# Squares built from the electrons' equations of motion: 4 electrons in 4 orbitals of ZnCl(CH₃)₂⁻

ZnCl(CH₃)₂⁻, trigonal planar at the metal. Bond lengths in Å: Zn–C3, Zn–C7 2.03. We keep 4 electrons in 4 atom-centred combinations of RHF/def2-SVP orbitals, and freeze the other 62. They are 1 = sp(Zn→C3), 2 = sp(C3→Zn), 3 = sp(Zn→C7), 4 = sp(C7→Zn). Only the Coulomb integrals (pp|qq) are kept, and the mean field of the others is included in h.

H = Σ h_pq E_pq + ½ Σ (pq|rs) (E_pq E_rs − δ_qr E_ps), where E_pq = a†_p↑ a_q↑ + a†_p↓ a_q↓. It is defined by these rounded integrals, in units of 10 millihartree, with h_pq = h_qp and (pq|rs) = (qp|rs) = (rs|pq). Any others are zero.
h11 = −68, h22 = −108, h33 = −68, h44 = −108, h12 = −22, h13 = −11, h14 = −1, h23 = −1, h24 = −1, h34 = −22
(11|11) = 38, (11|22) = 35, (11|33) = 28, (11|44) = 22, (22|22) = 69, (22|33) = 22, (22|44) = 17, (33|33) = 38, (33|44) = 35, (44|44) = 69

Proved bounds are rounded outwards, and the gaps between them come from the printed numbers. Means, estimates and other approximate numbers below are rounded one at a time, so a list of them can miss its exact total in the last digit, and one that shows as zero may just be small. The bounds and gains that are used to compare choices come from unrounded coefficients, so a proof with rounded ones can differ from them. Choices that are combined are tuned again together, so their gains do not simply add.

The aim is to bound the lowest energy E of 4 electrons from below, with one pair of squares for each spin orbital. Write a1 = a_1↑, s1↓ = 2 a†_1↓ a_1↓ − 1, z1 = E_11 − 1, T12 = E_12 + E_21 and |A|² = A†A. In these terms,
H = −193 + 36 z1 + 0.5 z2 + 36 z3 + 0.5 z4 − 22 T12 − 11 T13 − T14 − T23 − T24 − 22 T34 + 19 z1² + 34.5 z2² + 19 z3² + 34.5 z4² + 35 z1 z2 + 28 z1 z3 + 22 z1 z4 + 22 z2 z3 + 17 z2 z4 + 35 z3 z4

## A trial state

For an upper bound use a Gutzwiller state ψ. Start from the determinant with these molecular orbitals, given as unnormalized combinations of orbitals 1 to 4:
two electrons in each of (9, 20, 1, −1) and (1, −1, 9, 20)
Expand it in occupations of the original orbitals, and multiply each term by g_p for every doubly occupied p, with g = (1, 0.7, 1, 0.7).
Summing exactly over its determinants gives, after rounding,
⟨z⟩ ≈ (−0.47, 0.47, −0.47, 0.47), with the variances (0.34, 0.34, 0.34, 0.34)
⟨T12⟩ ≈ 1.72, ⟨T13⟩ ≈ 0.25, ⟨T14⟩ ≈ 0.13, ⟨T23⟩ ≈ 0.13, ⟨T24⟩ ≈ −0.24, ⟨T34⟩ ≈ 1.72
and E ≤ −283.70.

## The squares

The commutator [a_p, H] is a sum of hops h_pq a_q, plus a_p times the potential of the other electrons. Take an operator of that form, with adjustable coefficients:
B_p = (φ_p + Δ_p s_p↓) a_p + Σ f_pq a_q, with φ_p = v_p + Σ Λ_pq z_q, and both sums over q ≠ p.
If B_p were exactly [a_p, H − μN], and removing an electron from p and adding one to it each cost a sharp energy w, measured from the chemical potential μ, then w a_p + B_p and w a_p† − B_p† would both annihilate the ground state. Scaling w and B_p together only changes the weight of their squares, so our w needn't be that energy. So let G_p be (|w a_p + B_p|² + |w a_p† − B_p†|²)/4w, plus the same with the spins exchanged. Its terms with six fermion operators cancel, and expanding gives
G_p = w/2 + ½ Σ f_pq (1 − Λ_pq/2w) T_pq + Δ_p (2 z_p² − 1) + (1 + Δ_p/w) φ_p z_p + (Σ f_pq² + Δ_p² + φ_p²)/2w ≥ 0.
We allow an f_pq only where h_pq isn't zero. Then f_pq + f_qp ≈ 2 h_pq would pay for a whole hop, though it is usually best to pay for only part. Each Δ_p takes 2 Δ_p z_p² out of the repulsion, and the constant is least when w² ≈ Σ f_pq² + Δ_p² + v_p². Whatever hopping is left over can still be bounded by filling levels, and whatever repulsion is left over can be dropped, so long as it stays positive.

## Using only each orbital's own repulsion

Begin with every Λ = 0. For charges that add up to zero, the repulsion is at least about 3.2 Σ z², so equal Δ could be at most about 1.6. Tuning all the coefficients numerically, and keeping the best of five attempts after rounding, gives
w1 = 1, B1 = (0.4 − 0.2 s1↓) a1 − 0.8 a2 − 0.2 a3 − 0.1 a4
w2 = 34.6, B2 = (−20.1 + 8.9 s2↓) a2 − 29 a1 − 3.3 a3 + 5.2 a4
w3 = 1, B3 = (0.4 − 0.2 s3↓) a3 − 0.2 a1 − 0.1 a2 − 0.8 a4
w4 = 34.6, B4 = (−20.1 + 8.9 s4↓) a4 − 3.3 a1 + 5.2 a2 − 29 a3

Expanded and rounded, without the terms that round to zero, these give
G1 ≈ 1.1 + 0.3 z1 − 0.4 T12 − 0.1 T13 − 0.1 T14 − 0.4 z1²
G2 ≈ 28.1 − 25.3 z2 − 14.5 T12 − 1.7 T23 + 2.6 T24 + 17.8 z2²
G3 ≈ 1.1 + 0.3 z3 − 0.1 T13 − 0.1 T23 − 0.4 T34 − 0.4 z3²
G4 ≈ 28.1 − 25.3 z4 − 1.7 T14 + 2.6 T24 − 14.5 T34 + 17.8 z4²

What the unrounded G leave is
H − Σ G ≈ −251.5 + 35.7 z1 + 25.8 z2 + 35.7 z3 + 25.8 z4 − 7.1 T12 − 10.8 T13 + 0.7 T14 + 0.7 T23 − 6.2 T24 − 7.1 T34 + 19.4 z1² + 16.7 z2² + 19.4 z3² + 16.7 z4² + 35 z1 z2 + 28 z1 z3 + 22 z1 z4 + 22 z2 z3 + 17 z2 z4 + 35 z3 z4
Exact elimination shows that its quadratic part W(z), before rounding, is nonnegative for charges that add up to zero, so we can drop the square W(z − m), with the tuned centre m = (−0.36, 0.36, −0.36, 0.36), which has the same sum as z. With the unrounded coefficients, that leaves a constant of at least −362.97 and a matrix of terms in the E_pq whose eigenvalues, rounded down, are 12.54, 26, 26 and 46.54. Filling the lowest gives E ≥ −362.97 + 2·12.54 + 2·26 = −285.89.

The lower bound is at most 2.19 below the upper bound. Evaluating each nonnegative part in ψ shows where that slack lies.

| part | slack |
| --- | --- |
| G1 | 0.05 |
| G2 | 0.37 |
| G3 | 0.05 |
| G4 | 0.37 |
| the dropped square W(z − m) | 1.03 |
| the one-electron part, above its minimum | 0.32 |

## Adding the other orbitals' charges

The Δ are limited by the patterns of charges on which W nearly vanishes, and it is smallest on about (1.0, −0.8, −1.0, 0.8). These squares make each charge fluctuate, but say nothing about how different charges are correlated, so the bound acts as if they fluctuated together in the cheapest way. A term Λ_pq lets G_p limit the covariance of z_p and z_q, so it should help most where the covariance that the bound assumes is furthest from that in ψ. The table has every pair. The last column is the gain from allowing that pair's two Λ (computed, allowing several squares for each orbital, and not proved).

| pair | covariance that the bound assumes | in ψ | gain |
| --- | --- | --- | --- |
| 1–2 | −0.37 | −0.33 | 0.48 |
| 1–3 | −0.48 | −0.01 | 0.37 |
| 1–4 | 0.37 | 0.00 | 0.46 |
| 2–3 | 0.37 | 0.00 | 0.46 |
| 2–4 | −0.29 | −0.01 | 0.41 |
| 3–4 | −0.37 | −0.33 | 0.48 |

A pair can help with others though not alone, so we start from all those in the table, and leave out each in turn, smallest gain first, if 90% of their combined gain remains. With several squares still allowed, all the pairs in the table would together gain about 0.91, and 1–2, 2–3 and 3–4 alone give 0.91 of that. Tuning again as before, with just one G for each orbital, gives
w1 = 11.2, B1 = (7.2 + 1.5 s1↓ − 2.5 z2) a1 − 10.5 a2 − 1.9 a3 − 0.9 a4
w2 = 34.2, B2 = (−17.1 + 12.6 s2↓ + 10.9 z1 − 0.4 z3) a2 − 24.1 a1 − 2.8 a3 + 4.2 a4
w3 = 11.1, B3 = (7.4 + 1.4 s3↓ − 0.4 z2 − 2.7 z4) a3 − 1.9 a1 − 0.9 a2 − 10.4 a4
w4 = 34.8, B4 = (−17 + 13 s4↓ + 11.7 z3) a4 − 2.9 a1 + 4.3 a2 − 24.3 a3

Expanded and rounded, without the terms that round to zero, these give
G1 ≈ 11.6 + 8.2 z1 − 1.6 z2 − 5.8 T12 − T13 − 0.5 T14 + 3 z1² + 0.3 z2² − 2.8 z1 z2
G2 ≈ 20 − 5.5 z1 − 23.4 z2 + 0.2 z3 − 10.1 T12 − 1.4 T23 + 2.1 T24 + 1.7 z1² + 25.2 z2² + 14.9 z1 z2 − 0.1 z1 z3 − 0.5 z2 z3
G3 ≈ 11.8 − 0.3 z2 + 8.3 z3 − 1.8 z4 − T13 − 0.5 T23 − 5.8 T34 + 2.8 z3² + 0.3 z4² − 0.5 z2 z3 + 0.1 z2 z4 − 3 z3 z4
G4 ≈ 19.9 − 5.7 z3 − 23.4 z4 − 1.5 T14 + 2.2 T24 − 10.1 T34 + 2 z3² + 26 z4² + 16.1 z3 z4

What the unrounded G leave is
H − Σ G ≈ −256.2 + 33.3 z1 + 25.8 z2 + 33.2 z3 + 25.7 z4 − 6 T12 − 9.1 T13 + 0.9 T14 + 0.9 T23 − 5.3 T24 − 6.1 T34 + 14.3 z1² + 9 z2² + 14.2 z3² + 8.2 z4² + 22.9 z1 z2 + 28.1 z1 z3 + 22 z1 z4 + 23 z2 z3 + 16.9 z2 z4 + 22 z3 z4
Exact elimination shows that its quadratic part W(z), before rounding, is nonnegative for charges that add up to zero, so we can drop the square W(z − m), with the tuned centre m = (−0.21, 0.18, −0.26, 0.29), which has the same sum as z. With the unrounded coefficients, that leaves a constant of at least −363.38 and a matrix of terms in the E_pq whose eigenvalues, rounded down, are 14.15, 25.04, 25.04 and 42.85. Filling the lowest gives E ≥ −363.38 + 2·14.15 + 2·25.04 = −285.

The lower bound is at most 1.30 below the upper bound. Evaluating each nonnegative part in ψ shows where that slack lies.

| part | slack |
| --- | --- |
| G1 | 0.10 |
| G2 | 0.26 |
| G3 | 0.11 |
| G4 | 0.25 |
| the dropped square W(z − m) | 0.31 |
| the one-electron part, above its minimum | 0.25 |
| rounding of the total and of the rows above | 0.02 |

## Result

So −285.00 ≤ E ≤ −283.70 is proved for this Hamiltonian. The window is 1.30 wide (about 13 millihartree). Diagonalizing in floating point gives E ≈ −283.74, which isn't part of the proof.

# The same method for two C–C π bonds and one empty orbital of C₆ as a straight chain with spacing 1.30 Å

C₆, as a straight chain with spacing 1.30 Å. We keep 4 electrons in 5 atom-centred combinations of RHF/6-31G orbitals, and freeze the other 32. They are 1 = p(C1), 2 = p(C2), 3 = p(C3), 4 = p(C4), 5 = p(C5). Only the Coulomb integrals (pp|qq) are kept, and the mean field of the others is included in h. Off-diagonal elements of h that are smaller than 20 millihartree are dropped.

H = Σ h_pq E_pq + ½ Σ (pq|rs) (E_pq E_rs − δ_qr E_ps), where E_pq = a†_p↑ a_q↑ + a†_p↓ a_q↓. It is defined by these rounded integrals, in units of 5 millihartree, with h_pq = h_qp and (pq|rs) = (qp|rs) = (rs|pq). Any others are zero.
h11 = −141, h22 = −216, h33 = −250, h44 = −242, h55 = −225, h12 = −33, h13 = 7, h23 = −34, h24 = 4, h34 = −35, h35 = 7, h45 = −35
(11|11) = 127, (11|22) = 67, (11|33) = 39, (11|44) = 26, (11|55) = 20, (22|22) = 128, (22|33) = 69, (22|44) = 38, (22|55) = 27, (33|33) = 132, (33|44) = 68, (33|55) = 38, (44|44) = 127, (44|55) = 67, (55|55) = 121

The aim is to bound the lowest energy E of 4 electrons from below, with one pair of squares for each spin orbital. Write a1 = a_1↑, s1↓ = 2 a†_1↓ a_1↓ − 1, z1 = E_11 − 1, T12 = E_12 + E_21 and |A|² = A†A. In these terms,
H = −615 + 74.5 z1 + 49 z2 + 30 z3 + 20.5 z4 − 12.5 z5 − 33 T12 + 7 T13 − 34 T23 + 4 T24 − 35 T34 + 7 T35 − 35 T45 + 63.5 z1² + 64 z2² + 66 z3² + 63.5 z4² + 60.5 z5² + 67 z1 z2 + 39 z1 z3 + 26 z1 z4 + 20 z1 z5 + 69 z2 z3 + 38 z2 z4 + 27 z2 z5 + 68 z3 z4 + 38 z3 z5 + 67 z4 z5

## A trial state

For an upper bound use a Gutzwiller state ψ. Start from the determinant with these molecular orbitals, given as unnormalized combinations of orbitals 1 to 5:
two electrons in each of (21, 50, 48, 10, −8) and (−4, −5, 9, 31, 50)
Expand it in occupations of the original orbitals, and multiply each term by g_p for every doubly occupied p, with g = (0.6, 0.8, 0.65, 0.95, 0.5).
Summing exactly over its determinants gives, after rounding,
⟨z⟩ ≈ (−0.79, −0.01, −0.17, −0.12, 0.09), with the variances (0.17, 0.39, 0.36, 0.36, 0.32)
⟨T12⟩ ≈ 0.89, ⟨T13⟩ ≈ 0.71, ⟨T23⟩ ≈ 1.60, ⟨T24⟩ ≈ 0.08, ⟨T34⟩ ≈ 0.70, ⟨T35⟩ ≈ 0.17, ⟨T45⟩ ≈ 1.73
and E ≤ −743.35.

## Using only each orbital's own repulsion

Begin with every Λ = 0. For charges that add up to zero, the repulsion is at least about 21.46 Σ z², so equal Δ could be at most about 10.7. Tuning all the coefficients numerically, and keeping the best of five attempts after rounding, gives
w1 = 27.5, B1 = (31.3 + 20.3 s1↓) a1 − 13 a2 − 5.3 a3
w2 = 12.9, B2 = (2.5 + 6.9 s2↓) a2 − 6.1 a1 − 8.8 a3 − a4
w3 = 38.4, B3 = (5.1 + 14.3 s3↓) a3 − 7.4 a1 − 26.4 a2 − 22.4 a4 − 2.7 a5
w4 = 23.4, B4 = (3.9 + 6.5 s4↓) a4 − 1.8 a2 − 13.6 a3 − 17.5 a5
w5 = 27.9, B5 = (−0.4 + 18.4 s5↓) a5 − 2 a3 − 20.9 a4

Expanded and rounded, without the terms that round to zero, these give
G1 ≈ 22.3 + 54.4 z1 − 6.5 T12 − 2.7 T13 + 40.6 z1²
G2 ≈ 6.1 + 3.8 z2 − 3.1 T12 − 4.4 T23 − 0.5 T24 + 13.8 z2²
G3 ≈ 24.3 + 7 z3 − 3.7 T13 − 13.2 T23 − 11.2 T34 − 1.4 T35 + 28.6 z3²
G4 ≈ 17 + 5 z4 − 0.9 T24 − 6.8 T34 − 8.8 T45 + 13 z4²
G5 ≈ 9.5 − 0.7 z5 − T35 − 10.5 T45 + 36.8 z5²

What the unrounded G leave is
H − Σ G ≈ −694.3 + 20.1 z1 + 45.2 z2 + 23 z3 + 15.5 z4 − 11.8 z5 − 23.5 T12 + 13.4 T13 − 16.4 T23 + 5.4 T24 − 17 T34 + 9.4 T35 − 15.8 T45 + 22.9 z1² + 50.2 z2² + 37.4 z3² + 50.5 z4² + 23.7 z5² + 67 z1 z2 + 39 z1 z3 + 26 z1 z4 + 20 z1 z5 + 69 z2 z3 + 38 z2 z4 + 27 z2 z5 + 68 z3 z4 + 38 z3 z5 + 67 z4 z5
Exact elimination shows that its quadratic part W(z), before rounding, is nonnegative for charges that add up to zero, so we can drop the square W(z − m), with the tuned centre m = (−0.64, −0.14, −0.09, −0.13, 0), which has the same sum as z. With the unrounded coefficients, that leaves a constant of at least −576.74 and a matrix of terms in the E_pq whose eigenvalues, rounded down, are −51.75, −47.02, −46.93, −12.67 and 16.5. Filling the lowest gives E ≥ −576.74 − 2·51.75 − 2·47.02 = −774.28.

The lower bound is at most 30.93 below the upper bound.

| part | slack |
| --- | --- |
| G1 | 4.09 |
| G2 | 1.67 |
| G3 | 2.48 |
| G4 | 1.27 |
| G5 | 3.43 |
| the dropped square W(z − m) | 12.93 |
| the one-electron part, above its minimum | 5.05 |
| rounding of the total and of the rows above | 0.01 |

## Adding the other orbitals' charges

The Δ are limited by the patterns of charges on which W nearly vanishes, and it is smallest on about (1.0, −0.8, 0.1, 0.4, −0.8). The table has every pair. The last column is the gain from allowing that pair's two Λ (computed, allowing several squares for each orbital, and not proved).

| pair | covariance that the bound assumes | in ψ | gain |
| --- | --- | --- | --- |
| 1–2 | −0.09 | −0.10 | 0.40 |
| 1–3 | 0.07 | −0.06 | 0.63 |
| 1–4 | −0.04 | −0.01 | 0.10 |
| 1–5 | −0.01 | −0.01 | 0.04 |
| 2–3 | −0.25 | −0.25 | 1.47 |
| 2–4 | 0.24 | −0.02 | 1.82 |
| 2–5 | −0.12 | −0.03 | 0.64 |
| 3–4 | −0.32 | −0.05 | 3.47 |
| 3–5 | 0.19 | 0.00 | 1.67 |
| 4–5 | −0.23 | −0.28 | 0.92 |

A pair can help with others though not alone, so we start from all those in the table, and leave out each in turn, smallest gain first, if 90% of their combined gain remains. With several squares still allowed, all the pairs in the table would together gain about 6.91, and 2–3, 3–4 and 3–5 alone give 6.29 of that. Tuning again as before, with just one G for each orbital, gives
w1 = 22.8, B1 = (25.8 + 17.3 s1↓) a1 − 10.8 a2 − 3.7 a3
w2 = 20.4, B2 = (4.4 + 11.9 s2↓ + 1.2 z3) a2 − 9.7 a1 − 13 a3 − 1.1 a4
w3 = 47.9, B3 = (12.5 + 27 s3↓ + 12.7 z2 + 28.3 z4 + 16.4 z5) a3 − 7.7 a1 − 27.3 a2 − 19.6 a4 − 1.9 a5
w4 = 47.1, B4 = (8.9 + 16.4 s4↓ + 3.7 z3) a4 − 2.5 a2 − 26.4 a3 − 34.1 a5
w5 = 13.8, B5 = (−0.4 + 9.4 s5↓ − 2.8 z3) a5 − 0.7 a3 − 10 a4

Expanded and rounded, without the terms that round to zero, these give
G1 ≈ 18.1 + 45.4 z1 − 5.4 T12 − 1.9 T13 + 34.6 z1²
G2 ≈ 8.7 + 7 z2 + 0.3 z3 − 4.9 T12 − 6.3 T23 − 0.6 T24 + 23.8 z2² + 1.9 z2 z3
G3 ≈ 18.6 + 3.3 z2 + 19.5 z3 + 7.4 z4 + 4.3 z5 − 3.9 T13 − 11.8 T23 − 6.9 T34 − 0.8 T35 + 1.7 z2² + 54 z3² + 8.4 z4² + 2.8 z5² + 19.9 z2 z3 + 7.5 z2 z4 + 4.3 z2 z5 + 44.3 z3 z4 + 25.6 z3 z5 + 9.7 z4 z5
G4 ≈ 30.7 + 0.7 z3 + 12 z4 − 1.3 T24 − 12.7 T34 − 17.1 T45 + 0.1 z3² + 32.8 z4² + 5 z3 z4
G5 ≈ 4.3 + 0.1 z3 − 0.7 z5 − 0.4 T35 − 5 T45 + 0.3 z3² + 18.8 z5² − 4.7 z3 z5

What the unrounded G leave is
H − Σ G ≈ −695.5 + 29.1 z1 + 38.7 z2 + 9.4 z3 + 1.1 z4 − 16.1 z5 − 22.8 T12 + 12.7 T13 − 15.9 T23 + 5.8 T24 − 15.4 T34 + 8.2 T35 − 13 T45 + 28.9 z1² + 38.5 z2² + 11.5 z3² + 22.3 z4² + 38.9 z5² + 67 z1 z2 + 39 z1 z3 + 26 z1 z4 + 20 z1 z5 + 47.2 z2 z3 + 30.5 z2 z4 + 22.7 z2 z5 + 18.8 z3 z4 + 17.1 z3 z5 + 57.3 z4 z5
Exact elimination shows that its quadratic part W(z), before rounding, is nonnegative for charges that add up to zero, so we can drop the square W(z − m), with the tuned centre m = (−0.45, −0.16, −0.27, −0.22, 0.1), which has the same sum as z. With the unrounded coefficients, that leaves a constant of at least −588.07 and a matrix of terms in the E_pq whose eigenvalues, rounded down, are −47.59, −43.13, −43.12, −13.14 and 17. Filling the lowest gives E ≥ −588.07 − 2·47.59 − 2·43.13 = −769.51.

The lower bound is at most 26.16 below the upper bound.

| part | slack |
| --- | --- |
| G1 | 3.76 |
| G2 | 2.99 |
| G3 | 4.06 |
| G4 | 2.74 |
| G5 | 2.01 |
| the dropped square W(z − m) | 6.10 |
| the one-electron part, above its minimum | 4.49 |
| rounding of the total and of the rows above | 0.01 |

## Result

So −769.51 ≤ E ≤ −743.35 is proved for this Hamiltonian. The window is 26.16 wide (about 131 millihartree). Diagonalizing in floating point gives E ≈ −745.99, which isn't part of the proof.

# The same method for two C–C π bonds and one empty orbital of C₆ as a straight chain with spacing 1.45 Å

C₆, as a straight chain with spacing 1.45 Å. We keep 4 electrons in 5 atom-centred combinations of RHF/6-31G orbitals, and freeze the other 32. They are 1 = p(C1), 2 = p(C2), 3 = p(C3), 4 = p(C4), 5 = p(C5). Only the Coulomb integrals (pp|qq) are kept, and the mean field of the others is included in h. Off-diagonal elements of h that are smaller than 20 millihartree are dropped.

H = Σ h_pq E_pq + ½ Σ (pq|rs) (E_pq E_rs − δ_qr E_ps), where E_pq = a†_p↑ a_q↑ + a†_p↓ a_q↓. It is defined by these rounded integrals, in units of 5 millihartree, with h_pq = h_qp and (pq|rs) = (qp|rs) = (rs|pq). Any others are zero.
h11 = −132, h22 = −206, h33 = −238, h44 = −232, h55 = −212, h12 = −25, h13 = 5, h23 = −26, h34 = −26, h35 = 5, h45 = −27
(11|11) = 125, (11|22) = 62, (11|33) = 35, (11|44) = 24, (11|55) = 18, (22|22) = 123, (22|33) = 64, (22|44) = 35, (22|55) = 24, (33|33) = 127, (33|44) = 62, (33|55) = 34, (44|44) = 122, (44|55) = 62, (55|55) = 117

The aim is to bound the lowest energy E of 4 electrons from below, with one pair of squares for each spin orbital. Write a1 = a_1↑, s1↓ = 2 a†_1↓ a_1↓ − 1, z1 = E_11 − 1, T12 = E_12 + E_21 and |A|² = A†A. In these terms,
H = −600 + 69.5 z1 + 40.5 z2 + 20.5 z3 + 12 z4 − 15.5 z5 − 25 T12 + 5 T13 − 26 T23 − 26 T34 + 5 T35 − 27 T45 + 62.5 z1² + 61.5 z2² + 63.5 z3² + 61 z4² + 58.5 z5² + 62 z1 z2 + 35 z1 z3 + 24 z1 z4 + 18 z1 z5 + 64 z2 z3 + 35 z2 z4 + 24 z2 z5 + 62 z3 z4 + 34 z3 z5 + 62 z4 z5

## A trial state

For an upper bound use a Gutzwiller state ψ. Start from the determinant with these molecular orbitals, given as unnormalized combinations of orbitals 1 to 5:
two electrons in each of (7, 20, 20, 4, −3) and (−1, −1, 3, 11, 20)
Expand it in occupations of the original orbitals, and multiply each term by g_p for every doubly occupied p, with g = (0.55, 0.7, 0.55, 0.9, 0.4).
Summing exactly over its determinants gives, after rounding,
⟨z⟩ ≈ (−0.84, −0.02, −0.14, −0.11, 0.11), with the variances (0.14, 0.33, 0.31, 0.30, 0.27)
⟨T12⟩ ≈ 0.77, ⟨T13⟩ ≈ 0.64, ⟨T23⟩ ≈ 1.60, ⟨T34⟩ ≈ 0.58, ⟨T35⟩ ≈ 0.06, ⟨T45⟩ ≈ 1.68
and E ≤ −686.27.

## Using only each orbital's own repulsion

Begin with every Λ = 0. For charges that add up to zero, the repulsion is at least about 22.26 Σ z², so equal Δ could be at most about 11.1. Tuning all the coefficients numerically, and keeping the best of five attempts after rounding, gives
w1 = 26.1, B1 = (30.4 + 20.5 s1↓) a1 − 11.6 a2 − 3.9 a3
w2 = 12.5, B2 = (2.9 + 7.2 s2↓) a2 − 5.5 a1 − 8.4 a3
w3 = 36.7, B3 = (5.5 + 14.8 s3↓) a3 − 5.4 a1 − 24.8 a2 − 21.7 a4 − 1.2 a5
w4 = 21.1, B4 = (3.8 + 7 s4↓) a4 − 12.5 a3 − 15.3 a5
w5 = 27, B5 = (−1.7 + 18.5 s5↓) a5 − 0.9 a3 − 19.6 a4

Expanded and rounded, without the terms that round to zero, these give
G1 ≈ 21.2 + 54.3 z1 − 5.8 T12 − 2 T13 + 41 z1²
G2 ≈ 5.5 + 4.6 z2 − 2.8 T12 − 4.2 T23 + 14.4 z2²
G3 ≈ 22.2 + 7.7 z3 − 2.7 T13 − 12.4 T23 − 10.9 T34 − 0.6 T35 + 29.6 z3²
G4 ≈ 14.3 + 5.1 z4 − 6.3 T34 − 7.7 T45 + 14 z4²
G5 ≈ 8.5 − 2.9 z5 − 0.5 T35 − 9.8 T45 + 37 z5²

What the unrounded G leave is
H − Σ G ≈ −671.6 + 15.2 z1 + 35.9 z2 + 12.8 z3 + 6.9 z4 − 12.6 z5 − 16.5 T12 + 9.7 T13 − 9.4 T23 − 8.9 T34 + 6.1 T35 − 9.6 T45 + 21.5 z1² + 47.1 z2² + 33.9 z3² + 47 z4² + 21.5 z5² + 62 z1 z2 + 35 z1 z3 + 24 z1 z4 + 18 z1 z5 + 64 z2 z3 + 35 z2 z4 + 24 z2 z5 + 62 z3 z4 + 34 z3 z5 + 62 z4 z5
Exact elimination shows that its quadratic part W(z), before rounding, is nonnegative for charges that add up to zero, so we can drop the square W(z − m), with the tuned centre m = (−0.41, −0.38, 0.01, −0.12, −0.1), which has the same sum as z. With the unrounded coefficients, that leaves a constant of at least −526.11 and a matrix of terms in the E_pq whose eigenvalues, rounded down, are −47.24, −47.19, −47.06, −23.1 and −6.63. Filling the lowest gives E ≥ −526.11 − 2·47.24 − 2·47.19 = −714.97.

The lower bound is at most 28.70 below the upper bound.

| part | slack |
| --- | --- |
| G1 | 4.48 |
| G2 | 1.37 |
| G3 | 2.90 |
| G4 | 1.72 |
| G5 | 2.25 |
| the dropped square W(z − m) | 10.26 |
| the one-electron part, above its minimum | 5.72 |

## Adding the other orbitals' charges

The Δ are limited by the patterns of charges on which W nearly vanishes, and it is smallest on about (−0.8, 1.0, −0.8, 0.4, 0.2). The table has every pair. The last column is the gain from allowing that pair's two Λ (computed, allowing several squares for each orbital, and not proved).

| pair | covariance that the bound assumes | in ψ | gain |
| --- | --- | --- | --- |
| 1–2 | −0.08 | −0.07 | 0.30 |
| 1–3 | 0.06 | −0.05 | 0.53 |
| 1–4 | −0.03 | −0.01 | 0.11 |
| 1–5 | −0.01 | −0.01 | 0.03 |
| 2–3 | −0.24 | −0.22 | 1.44 |
| 2–4 | 0.22 | −0.02 | 1.65 |
| 2–5 | −0.11 | −0.02 | 0.57 |
| 3–4 | −0.30 | −0.04 | 2.80 |
| 3–5 | 0.18 | 0.00 | 1.38 |
| 4–5 | −0.21 | −0.24 | 0.79 |

A pair can help with others though not alone, so we start from all those in the table, and leave out each in turn, smallest gain first, if 90% of their combined gain remains. With several squares still allowed, all the pairs in the table would together gain about 5.96, and 2–3, 3–4 and 3–5 alone give 5.42 of that. Tuning again as before, with just one G for each orbital, gives
w1 = 23, B1 = (26.6 + 18.3 s1↓) a1 − 10.3 a2 − 2.7 a3
w2 = 19.1, B2 = (4.6 + 11.7 s2↓ + 1.3 z3) a2 − 8.6 a1 − 12 a3
w3 = 46.2, B3 = (12.5 + 26.3 s3↓ + 11.3 z2 + 25.3 z4 + 14.2 z5) a3 − 5.5 a1 − 26.4 a2 − 19.7 a4 − 0.1 a5
w4 = 41.9, B4 = (8.6 + 16.5 s4↓ + 3.2 z3) a4 − 23.6 a3 − 29.3 a5
w5 = 13.4, B5 = (−1.2 + 9.6 s5↓ − 2.5 z3) a5 − 9.4 a4

Expanded and rounded, without the terms that round to zero, these give
G1 ≈ 18.3 + 47.8 z1 − 5.2 T12 − 1.4 T13 + 36.6 z1²
G2 ≈ 7.7 + 7.4 z2 + 0.3 z3 − 4.3 T12 − 5.8 T23 + 23.4 z2² + 2.1 z2 z3
G3 ≈ 18 + 3.1 z2 + 19.6 z3 + 6.8 z4 + 3.8 z5 − 2.8 T13 − 11.6 T23 − 7.2 T34 + 1.4 z2² + 52.6 z3² + 6.9 z4² + 2.2 z5² + 17.7 z2 z3 + 6.2 z2 z4 + 3.5 z2 z5 + 39.7 z3 z4 + 22.3 z3 z5 + 7.8 z4 z5
G4 ≈ 25.5 + 0.7 z3 + 12 z4 − 11.3 T34 − 14.7 T45 + 0.1 z3² + 33 z4² + 4.5 z3 z4
G5 ≈ 3.9 + 0.2 z3 − 2.1 z5 − 4.7 T45 + 0.2 z3² + 19.2 z5² − 4.3 z3 z5

What the unrounded G leave is
H − Σ G ≈ −673.4 + 21.7 z1 + 30 z2 − 0.3 z3 − 6.8 z4 − 17.3 z5 − 15.6 T12 + 9.1 T13 − 8.6 T23 − 7.5 T34 + 5 T35 − 7.7 T45 + 25.9 z1² + 36.7 z2² + 10.5 z3² + 21.1 z4² + 37.1 z5² + 62 z1 z2 + 35 z1 z3 + 24 z1 z4 + 18 z1 z5 + 44.2 z2 z3 + 28.8 z2 z4 + 20.5 z2 z5 + 17.8 z3 z4 + 16 z3 z5 + 54.2 z4 z5
Exact elimination shows that its quadratic part W(z), before rounding, is nonnegative for charges that add up to zero, so we can drop the square W(z − m), with the tuned centre m = (−0.27, −0.41, −0.23, −0.09, 0), which has the same sum as z. With the unrounded coefficients, that leaves a constant of at least −533.54 and a matrix of terms in the E_pq whose eigenvalues, rounded down, are −44.34, −44.31, −44.28, −24.42 and −6.58. Filling the lowest gives E ≥ −533.54 − 2·44.34 − 2·44.31 = −710.84.

The lower bound is at most 24.57 below the upper bound.

| part | slack |
| --- | --- |
| G1 | 4.27 |
| G2 | 2.27 |
| G3 | 3.80 |
| G4 | 3.31 |
| G5 | 1.36 |
| the dropped square W(z − m) | 4.73 |
| the one-electron part, above its minimum | 4.82 |
| rounding of the total and of the rows above | 0.01 |

## Result

So −710.84 ≤ E ≤ −686.27 is proved for this Hamiltonian. The window is 24.57 wide (about 123 millihartree). Diagonalizing in floating point gives E ≈ −688.86, which isn't part of the proof.

# The same method for two C–C π bonds and one empty orbital of C₆ as a straight chain with spacing 1.60 Å

C₆, as a straight chain with spacing 1.60 Å. We keep 4 electrons in 5 atom-centred combinations of RHF/6-31G orbitals, and freeze the other 32. They are 1 = p(C1), 2 = p(C2), 3 = p(C3), 4 = p(C4), 5 = p(C5). Only the Coulomb integrals (pp|qq) are kept, and the mean field of the others is included in h. Off-diagonal elements of h that are smaller than 20 millihartree are dropped.

H = Σ h_pq E_pq + ½ Σ (pq|rs) (E_pq E_rs − δ_qr E_ps), where E_pq = a†_p↑ a_q↑ + a†_p↓ a_q↓. It is defined by these rounded integrals, in units of 5 millihartree, with h_pq = h_qp and (pq|rs) = (qp|rs) = (rs|pq). Any others are zero.
h11 = −124, h22 = −199, h33 = −227, h44 = −223, h55 = −203, h12 = −19, h23 = −20, h34 = −20, h45 = −21
(11|11) = 123, (11|22) = 58, (11|33) = 32, (11|44) = 21, (11|55) = 16, (22|22) = 120, (22|33) = 59, (22|44) = 32, (22|55) = 22, (33|33) = 123, (33|44) = 57, (33|55) = 32, (44|44) = 119, (44|55) = 58, (55|55) = 115

The aim is to bound the lowest energy E of 4 electrons from below, with one pair of squares for each spin orbital. Write a1 = a_1↑, s1↓ = 2 a†_1↓ a_1↓ − 1, z1 = E_11 − 1, T12 = E_12 + E_21 and |A|² = A†A. In these terms,
H = −589 + 64.5 z1 + 32 z2 + 14.5 z3 + 4.5 z4 − 17.5 z5 − 19 T12 − 20 T23 − 20 T34 − 21 T45 + 61.5 z1² + 60 z2² + 61.5 z3² + 59.5 z4² + 57.5 z5² + 58 z1 z2 + 32 z1 z3 + 21 z1 z4 + 16 z1 z5 + 59 z2 z3 + 32 z2 z4 + 22 z2 z5 + 57 z3 z4 + 32 z3 z5 + 58 z4 z5

## A trial state

For an upper bound use a Gutzwiller state ψ. Start from the determinant with these molecular orbitals, given as unnormalized combinations of orbitals 1 to 5:
two electrons in each of (7, 19, 20, 3, −3) and (−1, −1, 3, 10, 20)
Expand it in occupations of the original orbitals, and multiply each term by g_p for every doubly occupied p, with g = (0.55, 0.65, 0.45, 0.85, 0.3).
Summing exactly over its determinants gives, after rounding,
⟨z⟩ ≈ (−0.82, −0.03, −0.13, −0.09, 0.07), with the variances (0.15, 0.30, 0.26, 0.25, 0.21)
⟨T12⟩ ≈ 0.80, ⟨T23⟩ ≈ 1.50, ⟨T34⟩ ≈ 0.52, ⟨T45⟩ ≈ 1.55
and E ≤ −646.48.

## Using only each orbital's own repulsion

Begin with every Λ = 0. For charges that add up to zero, the repulsion is at least about 23.69 Σ z², so equal Δ could be at most about 11.8. Tuning all the coefficients numerically, and keeping the best of five attempts after rounding, gives
w1 = 29.3, B1 = (31.7 + 20.4 s1↓) a1 − 16.1 a2
w2 = 18.3, B2 = (3.9 + 8.6 s2↓) a2 − 10.1 a1 − 12.4 a3
w3 = 33.9, B3 = (5.7 + 14.5 s3↓) a3 − 23 a2 − 19.9 a4
w4 = 29.3, B4 = (5.6 + 8.6 s4↓) a4 − 17.2 a3 − 21.7 a5
w5 = 27.4, B5 = (−2.2 + 18.4 s5↓) a5 − 20.3 a4

Expanded and rounded, without the terms that round to zero, these give
G1 ≈ 22.9 + 53.8 z1 − 8.1 T12 + 40.8 z1²
G2 ≈ 10 + 5.7 z2 − 5.1 T12 − 6.2 T23 + 17.2 z2²
G3 ≈ 19.7 + 8.1 z3 − 11.5 T23 − 10 T34 + 29 z3²
G4 ≈ 20.9 + 7.2 z4 − 8.6 T34 − 10.9 T45 + 17.2 z4²
G5 ≈ 9.1 − 3.7 z5 − 10.2 T45 + 36.8 z5²

What the unrounded G leave is
H − Σ G ≈ −671.6 + 10.7 z1 + 26.3 z2 + 6.4 z3 − 2.7 z4 − 13.8 z5 − 5.9 T12 − 2.3 T23 − 1.5 T34 + 20.7 z1² + 42.8 z2² + 32.5 z3² + 42.3 z4² + 20.7 z5² + 58 z1 z2 + 32 z1 z3 + 21 z1 z4 + 16 z1 z5 + 59 z2 z3 + 32 z2 z4 + 22 z2 z5 + 57 z3 z4 + 32 z3 z5 + 58 z4 z5
Exact elimination shows that its quadratic part W(z), before rounding, is nonnegative for charges that add up to zero, so we can drop the square W(z − m), with the tuned centre m = (−0.64, −0.15, −0.11, −0.17, 0.07), which has the same sum as z. With the unrounded coefficients, that leaves a constant of at least −516.32 and a matrix of terms in the E_pq whose eigenvalues, rounded down, are −40.31, −37.9, −37.85, −35.55 and −25.92. Filling the lowest gives E ≥ −516.32 − 2·40.31 − 2·37.9 = −672.74.

The lower bound is at most 26.26 below the upper bound.

| part | slack |
| --- | --- |
| G1 | 6.03 |
| G2 | 1.52 |
| G3 | 4.28 |
| G4 | 3.38 |
| G5 | 1.10 |
| the dropped square W(z − m) | 8.40 |
| the one-electron part, above its minimum | 1.56 |
| rounding of the total and of the rows above | −0.01 |

## Adding the other orbitals' charges

The Δ are limited by the patterns of charges on which W nearly vanishes, and it is smallest on about (1.0, −0.8, 0.3, 0.4, −0.8). The table has every pair. The last column is the gain from allowing that pair's two Λ (computed, allowing several squares for each orbital, and not proved).

| pair | covariance that the bound assumes | in ψ | gain |
| --- | --- | --- | --- |
| 1–2 | −0.13 | −0.08 | 0.65 |
| 1–3 | 0.10 | −0.05 | 0.84 |
| 1–4 | −0.07 | −0.01 | 0.27 |
| 1–5 | 0.01 | −0.01 | 0.01 |
| 2–3 | −0.26 | −0.18 | 1.56 |
| 2–4 | 0.25 | −0.02 | 1.46 |
| 2–5 | −0.12 | −0.01 | 0.53 |
| 3–4 | −0.30 | −0.03 | 2.44 |
| 3–5 | 0.17 | 0.00 | 1.33 |
| 4–5 | −0.22 | −0.19 | 0.89 |

A pair can help with others though not alone, so we start from all those in the table, and leave out each in turn, smallest gain first, if 90% of their combined gain remains. With several squares still allowed, all the pairs in the table would together gain about 5.92, and 2–3, 2–4, 3–4 and 3–5 alone give 5.51 of that. Tuning again as before, with just one G for each orbital, gives
w1 = 19.7, B1 = (21.4 + 13.6 s1↓) a1 − 10.9 a2
w2 = 31.2, B2 = (8.3 + 16.8 s2↓ + 9.2 z3 + 2 z4) a2 − 17.3 a1 − 17.3 a3
w3 = 49.3, B3 = (14.2 + 28.7 s3↓ + 12.4 z2 + 26.9 z4 + 19.3 z5) a3 − 28.1 a2 − 21.5 a4
w4 = 44.6, B4 = (9.7 + 16.9 s4↓ + 1.7 z2 + 4.8 z3) a4 − 25.3 a3 − 31.1 a5
w5 = 15.5, B5 = (−1.8 + 11 s5↓ − 3.9 z3) a5 − 10.9 a4

Expanded and rounded, without the terms that round to zero, these give
G1 ≈ 15.6 + 36.2 z1 − 5.5 T12 + 27.2 z1²
G2 ≈ 14 + 12.8 z2 + 2.4 z3 + 0.5 z4 − 8.7 T12 − 7.4 T23 + 33.6 z2² + 1.4 z3² + 0.1 z4² + 14.2 z2 z3 + 3.1 z2 z4 + 0.6 z3 z4
G3 ≈ 19 + 3.6 z2 + 22.5 z3 + 7.7 z4 + 5.6 z5 − 12.3 T23 − 7.8 T34 + 1.6 z2² + 57.4 z3² + 7.3 z4² + 3.8 z5² + 19.6 z2 z3 + 6.8 z2 z4 + 4.9 z2 z5 + 42.6 z3 z4 + 30.5 z3 z5 + 10.5 z4 z5
G4 ≈ 27.7 + 0.4 z2 + z3 + 13.4 z4 − 12 T34 − 15.6 T45 + 0.3 z3² + 33.8 z4² + 0.2 z2 z3 + 2.3 z2 z4 + 6.6 z3 z4
G5 ≈ 4.6 + 0.5 z3 − 3.1 z5 − 5.5 T45 + 0.5 z3² + 22 z5² − 6.7 z3 z5

What the unrounded G leave is
H − Σ G ≈ −669.9 + 28.3 z1 + 15.3 z2 − 11.9 z3 − 17.2 z4 − 20 z5 − 4.9 T12 − 0.3 T23 − 0.2 T34 + 34.3 z1² + 24.8 z2² + 2 z3² + 18.3 z4² + 31.7 z5² + 58 z1 z2 + 32 z1 z3 + 21 z1 z4 + 16 z1 z5 + 25 z2 z3 + 19.8 z2 z4 + 17.1 z2 z5 + 7.2 z3 z4 + 8.1 z3 z5 + 47.5 z4 z5
Exact elimination shows that its quadratic part W(z), before rounding, is nonnegative for charges that add up to zero, so we can drop the square W(z − m), with the tuned centre m = (−0.61, −0.1, −0.21, −0.19, 0.11), which has the same sum as z. With the unrounded coefficients, that leaves a constant of at least −526.77 and a matrix of terms in the E_pq whose eigenvalues, rounded down, are −35.73, −35.31, −35.21, −34.94 and −24.95. Filling the lowest gives E ≥ −526.77 − 2·35.73 − 2·35.31 = −668.85.

The lower bound is at most 22.37 below the upper bound.

| part | slack |
| --- | --- |
| G1 | 3.98 |
| G2 | 3.01 |
| G3 | 5.71 |
| G4 | 4.53 |
| G5 | 0.87 |
| the dropped square W(z − m) | 3.41 |
| the one-electron part, above its minimum | 0.85 |
| rounding of the total and of the rows above | 0.01 |

## Result

So −668.85 ≤ E ≤ −646.48 is proved for this Hamiltonian. The window is 22.37 wide (about 112 millihartree). Diagonalizing in floating point gives E ≈ −648.59, which isn't part of the proof.